LiHe⁴⁺ at a bond length of 6, lowest δ state: a lower bound from the local energy, built term by term

An electron moves around two fixed nuclei on the z axis: A, of charge 3, at z = −3, and B, of charge 2, at z = 3. Its distances are a from A and b from B. E is the lowest level with angular momentum 2 about the z axis. In atomic units, without the constant Coulomb energy between A and B,
  H = −∇²/2 + V, with V = −3/a − 2/b.
A large variational calculation gives E ≈ −0.817266 (computed), and the continuum for this symmetry starts at 0. The task is to prove a lower bound without a basis set.

The configurations are |a − b| ≤ 6 ≤ a + b. Let c = (a² + b² − 36)/(2ab), the cosine of the angle between the directions to A and B. The lowest state is unique and has no nodes beyond those that its symmetry forces, so it is χ times a function of a and b, where χ = (x + iy)². As ∇²χ = 0, ∇²(χf) = χΔf, where Δf = ∇²f + 2∇χ·∇f/χ. Then
  |∇a|² = 1, |∇b|² = 1, ∇a·∇b = c, Δa = 6/a, Δb = 6/b.

The local energy of φ = χ exp(−S) is
  W = Hφ/φ = V + ΔS/2 − |∇S|²/2.
For any state ψ of this form, integration by parts gives ⟨ψ|H − W|ψ⟩ = ∫|∇ψ − ψ∇φ/φ|²/2 ≥ 0, so E ≥ inf W (Barta's inequality). Here S must be finite inside the region. It may have cusps, but no kink across a surface, which would add a delta function to W. W is concave in the coefficients of S, so optimizing them is a convex problem with one constraint for each configuration, and only a few constraints are active. Adding a multiple of f to S changes W at the rate Δf/2 − ∇S·∇f. It can raise the best bound by at most its coefficient times the sum of these rates, weighted by the active constraints' Lagrange multipliers. Limits are for ε → 0⁺. Where W diverges, the constraint is that its leading coefficient is not negative, and the rates are those of that coefficient. The rates use the printed coefficients. Multipliers and optimized values are only computed. The multipliers add up to 1, apart from those where W diverges, and negligible ones are left out. “Proved” means that W ≥ the bound, with its denominators cleared, was verified rigorously for all configurations by Bernstein subdivision. Proved bounds are rounded down, and the gaps and their percentages come from the bounds and E as printed.

Start with S = αa + βb, for which
  W = 3(α − 1)/a + (3β − 2)/b − α²/2 − β²/2 − αβc.
With β = 0.67 and α = 1, E ≥ −1.4 is proved, which leaves a gap of 0.58 to the computed E.
At the optimum, the active constraints are:
  (1) a = 11, b = 5 (on the axis, on the side of B): W = −α²/2 − αβ − β²/2 + 3α/11 + 3β/5 − 37/55, multiplier 1
  (2) a = ε, b = 6 + ε (at A): εW → 3α − 3, multiplier 0.46
  (3) a = 6 + ε, b = ε (at B): εW → 3β − 2, multiplier 0.36
Constraint (1) lies on a = 6 + b, where
  W = (3β − 2)/b − (α + β)²/2 + 3(α − 1)/(6 + b).

Each new term comes from a scan of simple ones, with constants sized from the variational wave function. Every candidate in turn is added, with all the coefficients roughly optimized, and one is picked by how much of the gap it closes, with a penalty for a long Δf. The other candidates shown are sampled afterwards, favouring those that gain, but leaving out any that beat it or nearly tie. Pairs of the candidates shown are tried too, though some may be skipped. A pair is kept only if it looks clearly better than those tried that include the term picked and have no tiny coefficient. The search also tries dropping a term that it added earlier, or changing any constant in it. These tries are reported only when they are adopted.

Round 1. About 45 candidates are tried for a term γf, including these:
  f = (a − b)⁶, Δf = 36(a − b)⁵/a − 36(a − b)⁵/b + 60(1 − c)(a − b)⁴.
  f = ab/(3 + a + b), Δf = 6a/(b(3 + a + b)) + 6b/(a(3 + a + b)) + 2c/(3 + a + b) − 2a(4 + c)/(3 + a + b)² − 2b(4 + c)/(3 + a + b)² + 4ab(1 + c)/(3 + a + b)³.
  f = ln(a² + b²), Δf = 4(36 + 5a² + 5b²)/(a² + b²)².
  f = ln(9 − a + b), Δf = −6/(a(9 − a + b)) + 6/(b(9 − a + b)) + 2(c − 1)/(9 − a + b)².
With all the coefficients optimized again:
  f | rates at (1), (2), (3) | weighted sum | best γ | bound
  (a − b)⁶ | −15000, −140000, −140000 | −130000 | −0.000016 | −0.935
  ab/(3 + a + b) | −0.62, 2, 2 | 1.0 | 1.3 | −0.875
  ln(a² + b²) | −0.29, 0, 0 | −0.29 | no gain (meaning under about 1% of what is left to gain)
  ln(9 − a + b) | 0.11, −0.2, 1 | 0.38 | 4.3 | −0.826
Keep ln(9 − a + b), so that S = αa + βb + γ ln(9 − a + b).
With γ = 4.3, β = −0.174 and α = 1.32, E ≥ −0.8261 is proved, which leaves a gap of 0.0088.
At the optimum, the active constraints are:
  (1) a = 2.74, b = 6.42 (on the side of A): multiplier 0.82
  (2) a = 5.72, b = 3.46 (on the side of B): multiplier 0.18

Round 2. About 45 candidates are tried for a term δf, including these:
  f = ln(50 + a² + b²), Δf = 4(386 + 5a² + 5b²)/(50 + a² + b²)².
  f = ln(50 + ab), Δf = −5(360 − 70a² − 70b² − a³b − ab³)/(ab(50 + ab)²).
  f = (a − b)⁵, Δf = 30(a − b)⁴/a − 30(a − b)⁴/b + 40(1 − c)(a − b)³.
  f = (a − b)², Δf = 28 − 12a/b − 12b/a − 4c.
  f = ln(50 + a²), Δf = 14/(50 + a²) − 4a²/(50 + a²)².
  f = ln(10 + ab), Δf = −5(72 − 14a² − 14b² − a³b − ab³)/(ab(10 + ab)²).
  f = ln(200 + a² + b²), Δf = 4(1436 + 5a² + 5b²)/(200 + a² + b²)².
With all the coefficients optimized again:
  f | rates at (1), (2) | weighted sum | best δ | bound
  ln(50 + a² + b²) | 0.0038, −0.0036 | 0.0025 | 0.65 | −0.8244
  ln(50 + ab) | 0.0017, 0.0056 | 0.0024 | 1.3 | −0.8230
  (a − b)⁵ | −540, 110 | −420 | −0.0000011 | −0.8253
  (a − b)² | 0.49, −0.76 | 0.27 | 0.0036 | −0.8251
  ln(50 + a²) | 0.018, −0.033 | 0.0088 | 0.29 | −0.8235
  ln(10 + ab) | −0.020, −0.0042 | −0.017 | −0.085 | −0.8244
  ln(200 + a² + b²) | 0.0045, 0.0014 | 0.0039 | 1.7 | −0.8194
Keep ln(200 + a² + b²), so that S = αa + βb + γ ln(9 − a + b) + δ ln(200 + a² + b²).
With δ = 1.7, γ = 5.2, β = −0.332 and α = 1.3483, E ≥ −0.8195 is proved, which leaves a gap of 0.0022.
At the optimum, the active constraints are:
  (1) a = 4.8, b = 6.3 (on the side of A): multiplier 0.5
  (2) a = 1.76, b = 6.06 (on the side of A): multiplier 0.35
  (3) a = 5.49, b = 4.04 (on the side of B): multiplier 0.15

Round 3. About 40 candidates are tried for a term ηf, including these:
  f = (a − b)².
  f = (a − b)⁵.
  f = ln(20 + a² + b²), Δf = 4(176 + 5a² + 5b²)/(20 + a² + b²)².
  f = ln(50 + a²).
  f = ln(a² + b²).
With all the coefficients optimized again:
  f | rates at (1), (2), (3) | weighted sum | best η | bound
  (a − b)² | 1.79, −2.85, 0.244 | −0.066 | no gain
  (a − b)⁵ | −43, −410, 37 | −160 | no gain
  ln(20 + a² + b²) | −0.075, 0.085, −0.024 | −0.011 | −0.11 | −0.81899
  ln(50 + a²) | −0.047, 0.063, −0.036 | −0.0069 | −0.064 | −0.81922
  ln(a² + b²) | −0.11, 0.11, −0.050 | −0.024 | −0.047 | −0.81883
Keep ln(a² + b²), so that S = αa + βb + γ ln(9 − a + b) + δ ln(200 + a² + b²) + η ln(a² + b²).
With η = −0.046, δ = 1.56, γ = 4.96, β = −0.292 and α = 1.337, E ≥ −0.8189 is proved, which leaves a gap of 0.0016.

So far, S = 1.337a − 0.292b + 4.96 ln(9 − a + b) + 1.56 ln(200 + a² + b²) − 0.046 ln(a² + b²)
gives E ≥ −0.8189. The gap is 0.28% of the first one, and 0.20% of the binding energy. Optimized, all the terms give −0.81883, and leaving out one that was added earlier would give:
  without ln(9 − a + b): −1.39
  without ln(200 + a² + b²): −0.8227

The search went further. Those steps are left out, as each gained little or was not proved, but they did lead to a better bound. The best one proved is E ≥ −0.81874, which leaves a gap of 0.0015, and comes from
  S = 1.3305a − 0.2861b + 4.92 ln(9 − a + b) + 1.54 ln(200 + a² + b²) − 0.05 ln(a² + b²) + 0.013 ln(10 + a²).